Effective mass along ∇x from the ground state's density, in a face-centred cubic lattice with space group F4̄3m

In the infinite continuum, H = −∇² + (∇²√ρ)/√ρ has ground state √ρ, where

ρ = 1 + 0.8 C₁ − 0.6 C₂
C₁ = cos x cos y cos z
C₂ = sin x sin y sin z

For small k along ∇x the lowest band is φ|k|². Bound φ = m/m*, which is also a mean-field condensate's superfluid fraction at this density.

Bounds are rounded outwards (lower ones down, upper ones up). Percentages come from the printed numbers.

For periodic u, the state √ρ exp(iκ(x + u)) has energy κ²J, where J = ⟨ρ|∇(x + u)|²⟩ is a mean over the cell. The best u is exact to order κ², so φ = min J. Subdividing the cell proves 0.19 ≤ ρ ≤ 1.81, so φ ≥ 0.19. By Cauchy–Schwarz, any conserved current also gives a lower bound. A uniform one gives φ ≥ 1/⟨1/ρ⟩ ≥ 0.85, and straight streamlines (Leggett) the mean of each line's harmonic mean, φ ≥ 0.86. At fixed x, ρ averages to 1, so no u(x) improves on φ ≤ 1.

Any u has a residual r = ∇·ρ∇(x + u), and correcting it would lower J by exactly ⟨r (−∇·ρ∇)⁻¹ r⟩. Replacing ρ there by its extremes puts the minimum between J − R/0.19 and J − R/1.81, where R = ⟨r (−∇²)⁻¹ r⟩. These seven waves are needed, with −∇²f = tf:

wave | t | mean square
f₁ = cos x sin y sin z | 3 | 1/8
f₂ = sin x cos y cos z | 3 | 1/8
f₃ = sin 2x | 4 | 1/2
f₄ = sin 2x cos 2y + sin 2x cos 2z | 8 | 1/2
f₅ = sin 2y sin 2z | 8 | 1/4
f₆ = cos 2x sin 2y sin 2z | 12 | 1/8
f₇ = sin 2x cos 2y cos 2z | 12 | 1/8

∇x·∇C₁ = −f₂ and ∇x·∇C₂ = f₁. So u = 0 has r = −0.6 f₁ − 0.8 f₂ and R = 0.6²×(1/8)/3 + 0.8²×(1/8)/3 ≈ 0.04167, giving 0.780 ≤ φ ≤ 0.977, which gains nothing from below. Next vary u in f₁ and f₂.

−∇·(C₁∇f₁) = (1/2) f₅ + (3/4) f₆
−∇·(C₂∇f₁) = (1/4) f₃ − (1/2) f₄ + (3/4) f₇
−∇·(C₁∇f₂) = (1/4) f₃ + (1/2) f₄ + (3/4) f₇
−∇·(C₂∇f₂) = (1/2) f₅ − (3/4) f₆

With coefficients c₁ and c₂, J = 1 + 0.15 c₁ + 0.2 c₂ + 0.375 c₁² + 0.375 c₂². Near its minimum, u = −0.2 f₁ − 0.27 f₂ has J ≈ 0.9583 and
r = 0.01 f₂ + 0.024 f₃ + 0.168 f₄ − 0.001 f₅ + 0.2415 f₆ + 0.072 f₇.
Then R ≈ 0.00250 (its largest parts being 71% from f₄, 24% from f₆ and 2.9% from f₃), so 0.945 ≤ φ ≤ 0.957. The best u has the symmetry of ∇x·∇ρ, and all such waves up to a cutoff give:

symmetrized waves in u | J ≤ | φ ≥ | φ ≤ | width/(1 − φ) | time
2 with t ≤ 3 | 0.959 | 0.945 | 0.957 | 27% | 0.8 ms
5 with t ≤ 8 | 0.9565 | 0.9516 | 0.9560 | 9.9% | 0.7 ms
11 with t ≤ 12 | 0.95563 | 0.95467 | 0.95553 | 1.9% | 0.7 ms
29 with t ≤ 27 | 0.955413 | 0.955336 | 0.955405 | 0.15% | 5 ms
66 with t ≤ 52 | 0.9553929 | 0.9553891 | 0.9553925 | 0.0076% | 2 ms
157 with t ≤ 99 | 0.95539185 | 0.95539177 | 0.95539184 | 0.00016% | 7 ms

So 1.04669095 ≤ m*/m ≤ 1.04669104. Second order in ρ − 1 gives 1 − 0.04167, which is provably too high, by about 6.6% of 1 − φ.

Changing the modulation gives:

ρ | second order | certified φ
1 + 0.4 C₁ − 0.3 C₂ | 0.9896 | [0.9894, 0.9895]
1 − 0.6 C₂ | 0.9850 | [0.9845, 0.9846]
1 + 0.8 C₁ | 0.9733 | [0.9716, 0.9717]